The hyperfine ground state of a metal ion with 13 nuclei

A spin 1/2, S₁, has H = Σ A S₁·I (model values, MHz) with 1 × ⁵¹V (I = 7/2, A = 50), 2 × ¹⁴N (I = 1, A = 40), 4 × ¹H (I = 1/2, A = 15) and 6 × ¹H (I = 1/2, A = −20). Bound the lowest energy E₀.

Bounds are rounded outwards (lower ones down, upper ones up), term by term in the sums for δ. Errors come from the printed bounds.

E₀ is at least the sum of the minima of H's parts, and for spins a ≤ b a dot product lies between −a(b+1) and ab. Nucleus by nucleus, E₀ ≥ −50×(1/2)×(7/2 + 1) − 2×40×(1/2)×(1 + 1) − 4×15×(1/2)×(1/2 + 1) − 6×20×(1/2)×(1/2) = −267.5.

Call the groups' total spins S₂ to S₅. A star of bonds has no sign problem, so by Perron–Frobenius the ground state has each at its largest size, K = 7/2 for S₂, 2×1 = 2 for S₃, 4×1/2 = 2 for S₄ and 6×1/2 = 3 for S₅. Lieb–Mattis gives its total spin, S = |7/2 + 2 + 2 − 3 − 1/2| = 4. The collinear state gives E₀ ≤ −(1/2)×(50×7/2 + 40×2 + 15×2 + 20×3) = −172.5, and group by group E₀ ≥ −50×(1/2)×(7/2 + 1) − 40×(1/2)×(2 + 1) − 15×(1/2)×(2 + 1) − 20×(1/2)×3 = −225.

Slice the couplings into nested layers, each with one coupling to a sum of spins S(…):
  10 S₁·S₂ ≥ −10×(1/2)×(7/2 + 1) = −22.5
  25 S₁·S(2,3) ≥ −25×(1/2)×(11/2 + 1) = −81.25
  15 S₁·S(2,3,4) ≥ −15×(1/2)×(15/2 + 1) = −63.75
  −20 S₁·S₅ ≥ −20×(1/2)×3 = −30
So E₀ ≥ −197.5.

The negative couplings give at least −30, and the positive ones can be treated better. For spin 1/2 and A > 0 the ground state has every group up and the central spin down, mixed with single flip-flops. Its energy is −ΣAK/2 − δ, where the secular equation reads δ = Σ A²K/(2ΣAK + 2δ − A). Here 2ΣAK = 570 and A²K = 50²×7/2 = 8750, 40²×2 = 3200, 15²×2 = 450. The right side falls with δ, so upper and lower bounds alternate, starting from half the largest A:
  δ ≤ 25 gives δ ≥ 8750/570 + 3200/580 + 450/605 ≥ 15.35 + 5.51 + 0.74 = 21.6
  δ ≥ 21.6 gives δ ≤ 8750/563.2 + 3200/573.2 + 450/598.2 ≤ 15.54 + 5.59 + 0.76 = 21.89
  δ ≤ 21.89 gives δ ≥ 8750/563.78 + 3200/573.78 + 450/598.78 ≥ 15.52 + 5.577 + 0.751 = 21.848
  δ ≥ 21.848 gives δ ≤ 8750/563.696 + 3200/573.696 + 450/598.696 ≤ 15.523 + 5.578 + 0.752 = 21.853
So E₀ ≥ −30 − (570/4 + 21.853) = −194.353.

From above, couple spins of sizes a and b to c (a ⊗ b → c), step by step. In a coupled state Sᵢ acts as gᵢS(X) (projection theorem), with g = 1 at first. Joining X to Y adds the energy G times the product S(X)·S(Y), where G = Σ A gᵢgⱼ over the bonds between them:
  Align S(2,3) to 11/2: g = 4/11 for spin 2 and 7/11 for spin 7/2.
  S₁ with S(2,3), 1/2 ⊗ 11/2 → 5: product (30 − 0.75 − 35.75)/2 = −3.25, G = 50×(7/11) + 40×(4/11) = 510/11, energy −3315/22; g scales by (0.75 − 3.25)/30 = −1/12 and 13/12.
  S(1,2,3) with S₄, 5 ⊗ 2 → 7: product (56 − 30 − 6)/2 = 10, G = 15×(−1/12) = −1.25, energy −12.5; g scales by (30 + 10)/56 = 5/7 and 2/7.
  S(1,2,3,4) with S₅, 7 ⊗ 3 → 4: product (20 − 56 − 12)/2 = −24, G = −20×(−5/84) = 25/21, energy −200/7.
So E₀ ≤ −3315/22 − 12.5 − 200/7 = −14765/77, with S = 4.

Diagonalizing 175 states certifies −194.02 ≤ E₀ ≤ −194.01 MHz. Measured from the upper end, and relative to the 21.51 that it gains below the collinear state, the errors are 342% for nuclei, 144% for groups, 16% for layers, 1.6% for δ and 10% for the coupled state. At total Sᶻ = 4, ⟨Sᶻ⟩ ≈ −0.389 for S₁, 3.091 for S₂, 1.790 for S₃, 1.891 for S₄ and −2.383 for S₅.